Stability against breakup of a biexciton with hole mass 3 and electron mass 1

Four point charges move in continuous three-dimensional space, with H = Σ pᵢ²/2mᵢ + Σᵢ<ⱼ qᵢqⱼ/rᵢⱼ and ħ = 1. Particles 1 to 4 have charges +1, +1, −1, −1 and masses 3, 3, 1, 1. E is the bottom of the spectrum, at zero total momentum, with identical particles symmetric in space. Labels such as 13 name groups of particles. Is there a bound state, and by how much?

All bounds are rounded outwards (lower ones down, upper ones up), with T and the required −V rounded up. Percentages come from the printed numbers and, except the first trial function's, are rounded down.

By the HVZ theorem the continuum starts at the lowest breakup into two fragments. A trial energy proves binding only against lower bounds on those. A fragment with no attraction counts as 0, and a pair with attraction −g/r and ν = 1/mᵢ + 1/mⱼ has −g²/(2ν). Triples are bounded below by a verified local energy (Barta) or by their pairs. Upper bounds come from Gaussians or from their own breakups. Rounded outwards:
13, 14, 23, 24: g = 1, ν = 4/3, energy −0.375
123, 124: [−0.40201, −0.40026], at least 6.7% below its pair 13
134, 234: [−0.39500, −0.39213], at least 4.5% below its pair 13

The breakups, up to symmetry, are:
fragments | their charges | energy
13 + 24 | 0, 0 | −0.75
123 + 4 | +1, −1 | [−0.40201, −0.40026]
134 + 2 | −1, +1 | [−0.39500, −0.39213]
12 + 34 | +2, −2 | 0
The lowest is 13 + 24.

A first trial function is exp(−Σ aᵢⱼrᵢⱼ²), with a₁₃ = a₁₄ = a₂₃ = a₂₄ = 0.068 and the rest zero. Its kinetic energy is (3/2)Σaν ≈ (3/2)(4 × 0.068 × 4/3) ≈ 0.544. Each ⟨1/r⟩ is √(8/(πΩ)), where Ω is the pair's resistance in a network of conductances aᵢⱼ: Ω₁₂ = 14.71, Ω₁₃ = Ω₁₄ = Ω₂₃ = Ω₂₄ = 11.03, Ω₃₄ = 14.71. The potential energy is 0.4161 − 4 × 0.4805 + 0.4161 ≈ −1.090. The total, about −0.546, is 27% short of −0.75000.

Sums of such Gaussians, symmetrized and with every aᵢⱼ locally optimized as a random search adds terms, under a growing cap on their widths, give in ball arithmetic the upper bounds U. Margins are relative, and rounded down.
Gaussians | U | margin below −0.75000 | seconds
1 | −0.691 | −7.87% | 0.03
3 | −0.754 | 0.533% | 0.06
8 | −0.777 | 3.60% | 0.2
20 | −0.78264 | 4.35% | 0.7
60 | −0.78337 | 4.44% | 1.9
200 | −0.78341 | 4.45% | 11

U first passes −0.75000 with three Gaussians. The system is bound, by at least 0.0334. A separate comparison with the clamped-nuclei curve of H₂ gives E ≥ −0.8552, so the binding energy is at most 0.106.

In the last trial state (⟨1/r⟩ is rounded so as to raise the energy, and ⟨r⟩ is uncertified):
pairs | qᵢqⱼ | ⟨1/r⟩ | ⟨r⟩ | ⟨r⟩ of the pair alone
12 | +1 | 0.36586 | 3.45 | –
13, 14, 23, 24 | −1 | 0.56927 | 2.79 | 2.00
34 | +1 | 0.34441 | 3.82 | –
Its potential energy is thus V ≤ −1.5668, and its kinetic energy is found to be T ≤ 0.31812/m₁ + 0.31812/m₂ + 0.28567/m₃ + 0.28567/m₄. For other masses the same state, best dilated, gives E ≤ −V²/(4T). That proves binding if it's below each breakup whose fragments don't have opposite charges, since a 1/r tail binds any that do. For example:
change | T | E ≤ | those breakups ≥ | verdict
m₁ × 0.8 | 0.80993 | −0.7577 | −0.7280 (13 + 24) | bound
m₁ × 1.25 | 0.76222 | −0.8051 | −0.7698 (13 + 24) | bound
m₃ × 0.8 | 0.85484 | −0.7179 | −0.6908 (13 + 24) | bound
m₃ × 1.25 | 0.72629 | −0.8450 | −0.8162 (13 + 24) | bound
m₁ and m₂ × 0.8 | 0.83644 | −0.7337 | −0.7059 (13 + 24) | bound
m₁ and m₂ × 1.25 | 0.74101 | −0.8282 | −0.7895 (13 + 24) | bound
m₃ and m₄ × 0.8 | 0.92626 | −0.6625 | −0.6316 (13 + 24) | bound
m₃ and m₄ × 1.25 | 0.66916 | −0.9171 | −0.8824 (13 + 24) | bound
At the original masses it's enough that −V ≥ 1.5331 > √(4 × 0.78342 × 0.75000). The repulsions add up to at most 0.7103 and can only raise thresholds, so they could all be 4.7% stronger.

Suppose that only one level of the trial state's symmetry lay below ρ = −0.75000, which isn't proved. With the state's variance of 0.00467 and ρ − U ≥ 0.0334, Temple's inequality would give E ≥ −0.78341350 − 0.00467/0.0334 ≥ −0.924, no better than −0.8552. A further calculation, which weights the residual by the inverse kinetic energy (Lehmann and Goerisch), would give −0.7834610. Without the hypothesis, this shows only that some level lies between that value and ρ.